²⁸Ne in the d5/2–s1/2–d3/2 shell model with a surface delta force, spin 0

²⁸Ne is modelled as two protons and ten neutrons outside an inert ¹⁶O core, in the finite basis of the orbits 0d5/2, 1s1/2 and 0d3/2 at ε = 0, 0.9 and 5.1 MeV. They interact only through the surface delta force −4πA δ(Ω₁₂), with all radial integrals set to 1 and A = 0.5 MeV for pairs of isospin 0 and 0.7 MeV for isospin 1. Bound E, the lowest of the 46 levels with spin I = 0.

Bounds are rounded outwards (lower ones down, upper ones up). Gaps come from the printed numbers, and each set of other percentages is rounded to sum to 100%, counting any unlisted rest.

Diagonal elements of the interaction V, in MeV:
d5/2–d5/2, J = 0…5: −2.10, −0.81, −0.48, −0.46, −0.20, −0.71
d5/2–s1/2, J = 2, 3: −0.40, −1.00 (T = 0) and −0.84, 0 (T = 1)
d5/2–d3/2, J = 1…4: −1.80, −0.71, −0.37, −0.71 (T = 0) and 0, −0.24, 0, −0.80 (T = 1)
s1/2–s1/2, J = 0, 1: −0.70, −0.50
s1/2–d3/2, J = 1, 2: −1.00, −0.60 (T = 0) and 0, −0.56 (T = 1)
d3/2–d3/2, J = 0…3: −1.40, −0.60, −0.28, −0.60
Between J = 0 pairs in d5/2, s1/2, d3/2, V ≈ [−2.10, −1.21, −1.71; −1.21, −0.70, −0.99; −1.71, −0.99, −1.40].

Average over all determinants of protons (d5/2)², neutrons (d5/2)⁶ (s1/2)² (d3/2)². Pair counts times means of the unrounded V, isospin 0 then 1, are 7·(−0.643) + 21·(−0.420) for d5/2–d5/2, 2·(−0.750) + 14·(−0.350) for d5/2–s1/2, 2·(−0.750) + 14·(−0.350) for d5/2–d3/2, 1·(−0.700) for s1/2–s1/2, 4·(−0.350) for s1/2–d3/2 and 1·(−0.467) for d3/2–d3/2. With Σε = 12, this centroid, taken without regard to spin, is −16.69.

H is the sum over 66 pairs of V + (ε₁ + ε₂)/11, whose lowest eigenvalues, with their (J, T), are at least −3.904 (0, 1), −2.685 (1, 0), −2.127 (2, 1) and −1.603 (3, 0). So E ≥ 66·(−3.904) ≥ −257.67. By Yang's bound one pair state holds at most 12·14/(2·24) = 7/2 pairs, so filling the multiplets gives E ≥ (21/2)·(−3.904) + (21/2)·(−2.685) + 45·(−2.127) ≥ −164.90.

Minimizing ⟨H⟩ over two-body density matrices that obey necessary conditions gives a lower bound. Coupled to good angular momentum, the matrix has 63 entries, with ⟨I²⟩ = 0 and ⟨T²⟩ ≥ 20. D, Q and G require ⟨O†O⟩ ≥ 0 for O = aa, a†a† and a†a, and T1 and T2 require ⟨O†O + OO†⟩ ≥ 0 for a†a†a† and a†a†a, in blocks labelled by the rank and isospin of O. Where a row's optimum clearly violates a block not yet imposed, one is named. The last row gives up isospin averaging, to fix exactly Z = 2 valence protons.
conditions | blocks, largest size | E ≥ | gap | violated eigenvalue | time
D | 10, 5 | −154.770 | 2886% | G(1, 0): −7.3 | 40 ms
DQ | 20, 5 | −152.817 | 2844% | G(1, 0): −5.0 | 70 ms
DG | 22, 8 | −31.685 | 224% | Q(3, 0): −0.20 | 90 ms
DQG | 32, 8 | −28.879 | 164% | T2(7/2, 1/2): −0.23 | 0.1 s
+T1 | 45, 22 | −25.497 | 90% | T2(3/2, 1/2): −0.080 | 0.3 s
+T2 | 60, 66 | −23.683 | 51% | – | 1 s
+sharp Z | 64, 130 | −21.396 | 1.8% | – | 21 s
From above, diagonalization (640 states, 90 ms) gives −21.314. So −21.396 ≤ E ≤ −21.314 MeV, with the lower bound from the +sharp Z row, whose own certificate isn't printed. Gaps to that upper bound are shares of 4.624 MeV, the trial state's gain below the centroid.

In the trial state, the DQG certificate's squares make up its gap of 7.565 MeV (G 67%, Q 18%, D 15%). Of its 12 G blocks, these matter most. Listed, from unrounded values, are the lowest eigenvalue at the DQ optimum, the MeV lost if the block is dropped, its squares' value in the trial state, and the main transitions in its leading square (where that is well determined).
block | eigenvalue | loss | value | transitions
(1, 0) | −5.00 | 17 | 0.38 | –
(3, 0) | −2.95 | 8.2 | 0.26 | 28% s1/2→d5/2, 27% d5/2→d5/2, 21% d3/2→d5/2
(2, 0) | −3.85 | 4.3 | 0.55 | 41% d3/2→d5/2, 18% d3/2→s1/2, 10% d5/2→d3/2
(2, 1) | −0.95 | 1.0 | 3.14 | 26% s1/2→d5/2, 22% d3/2→s1/2, 18% d5/2→d5/2
(1, 1) | −1.66 | 0.069 | 0.67 | 49% d3/2→d5/2, 20% s1/2→s1/2, 19% d5/2→d3/2
(4, 0) | −2.17 | 0.018 | 0.05 | 71% d3/2→d5/2, 25% d5/2→d3/2

The orbits' occupations (uncertified), and the number of pairs in the fullest J = 0 isotriplet:
optimum | d5/2 | s1/2 | d3/2 | pairs
DQ | 6.00 | 2.00 | 4.00 | 37.00
DQG | 6.98 | 2.10 | 2.92 | 2.37
+T1 | 7.21 | 2.16 | 2.62 | 2.25
+T2 | 7.66 | 2.29 | 2.05 | 2.02
diagonalization | 7.57 | 2.25 | 2.18 | 2.21

The lowest level of each of these spins, with the same H, has these two lower bounds and upper bound:
I | DQG | +T2, proton number fixed exactly | E ≤
0 | −28.88 | −21.40 | −21.31
2 | −28.46 | −20.81 | −19.98
4 | −27.44 | −19.26 | −18.57
6 | −25.79 | −16.63 | −16.57
8 | −23.48 | −11.45 | −11.44
Above the I = 0 level, I = 2 lies at 0.50 to 1.42, I = 4 lies at 2.05 to 2.83 and I = 6 lies at 4.68 to 4.83 MeV, and I = 8 lies above it too.